Ground-state energy of soft matter in the plane with the double-Gaussian potential exp(−3r²) − 0.5 exp(−12r²)

Identical classical particles lie in the plane at mean density 1, with the pair energy v(r) = exp(−3r²) − 0.5 exp(−12r²). They may coincide. Bound e₀, the infimum of the energy per particle e over all periodic configurations, with any cell and any number of particles in it.

Bounds are rounded outwards (lower ones down, upper ones up). Unless stated otherwise, gaps come from the printed bounds, and shares of the gap are rounded so that they add up.

Poisson summation gives, for any smooth and rapidly falling radial h,
e = [ĥ(0) − h(0)]/2 + ½ Σ n (v − h)(r) + ½ Σ m ĥ(k),
where n is the mean number of partners at distance r, m ≥ 0 is the Bragg intensity at |k| > 0 (1 for each reciprocal vector of a lattice), and transforms use exp(−2πik·x). The first term is Cohn and Kumar's bound if h ≤ v and ĥ ≥ 0. Numerically v̂(0) = 0.9163, and v̂ dips to −0.031 at k = 1.19, so h = v isn't allowed. The triangular crystal has its first Bragg shell at 1.075, and putting that at the dip would take (1.075/1.19)² = 0.82 particles per site.

The best trial crystal from a wider scan, and four of its rivals, with each pair on a site costing v(0) = 0.5. Both v and e use the unrounded r, and e covers all shells, with the tail bounded.
crystal | per site | first three r (n) on other sites | v(r) | e, at most
triangular | 1 | 1.075 (6), 1.861 (6), 2.149 (6) | 0.0313, 3.07×10⁻⁵, 9.60×10⁻⁷ | 0.09399678252
square | 1 | 1 (4), 1.414 (4), 2 (4) | 0.0498, 0.00248, 6.14×10⁻⁶ | 0.1046
kagome | 1 | 0.931 (4), 1.612 (4), 1.861 (6) | 0.0744, 0.000412, 3.07×10⁻⁵ | 0.1498
triangular | 2 | 1.52 (12), 2.632 (12), 3.039 (12) | 0.000980, 9.4×10⁻¹⁰, <10⁻¹² | 0.256
square | 2 | 1.414 (8), 2 (8), 2.828 (8) | 0.00248, 6.14×10⁻⁶, 3.8×10⁻¹¹ | 0.260

A certificate of degree 3. With x = πr² and y = πk², the transform takes x, x², x³ times e⁻ˣ to 1 − y, 2 − 4y + y², 6 − 18y + 9y² − y³ times e⁻ʸ. So
h = (0.4669 + 0.1302x + 0.07257x² − 0.01502x³) e⁻ˣ has
ĥ = (0.65212 − 0.15012y − 0.06261y² + 0.01502y³) e⁻ʸ.
Interval arithmetic proves h ≤ v and ĥ ≥ 0. It's nearly tight at r = 1.08 (v = 0.03022, h = 0.03022) and k = 1.08 (ĥ = 9.3×10⁻⁶). With ĥ(0) = 0.65212 it gives e₀ ≥ 0.0926.

Higher degrees, verified in the same way, with the best of five widths. Gaps are relative to the upper bound. The shells (uncertified) are the first with a weight over 0.001 in the relaxed optimum, the cheapest n, m ≥ 0 that obey Poisson's formula to that degree. No configuration need have them.
degree | x/πr² | r (n) | k (m) | lower bound | gap | seconds (for that width)
3 | 1 | 1.083 (6.26) | 1.083 (6.26) | 0.09264 | 1.4% | 0.04
7 | 1 | 1.075 (6.03), 1.92 (9.31) | 1.076 (6.03), 1.92 (9.31) | 0.093866 | 0.14% | 0.07
15 | 1 | 1.075 (6), 1.862 (6.07), 2.153 (5.97) | 1.075 (6), 1.862 (6.07) | 0.09399492 | 0.0020% | 0.1
27 | 1 | 1.075 (6), 1.861 (6), 2.149 (6) | 1.075 (6), 1.861 (6) | 0.09399678224 | 3.0×10⁻⁷% | 0.3
So 0.09399678224 ≤ e₀ ≤ 0.09399678252.

The gap, from unrounded values, shell by shell in the best trial state:
shell | n or m | share of gap
r = 1.075 | 6 | 2.7%
r = 1.861 | 6 | 4.7%
r = 2.149 | 6 | 4.3%
k = 1.075 | 6 | 2.4%
k = 1.861 | 6 | 4.7%
k = 2.149 | 6 | 4.4%
Farther shells supply 76.8%.

The last h also proves e₀ ≥ 0.32626808075ρ − 0.23227129851 at every density ρ.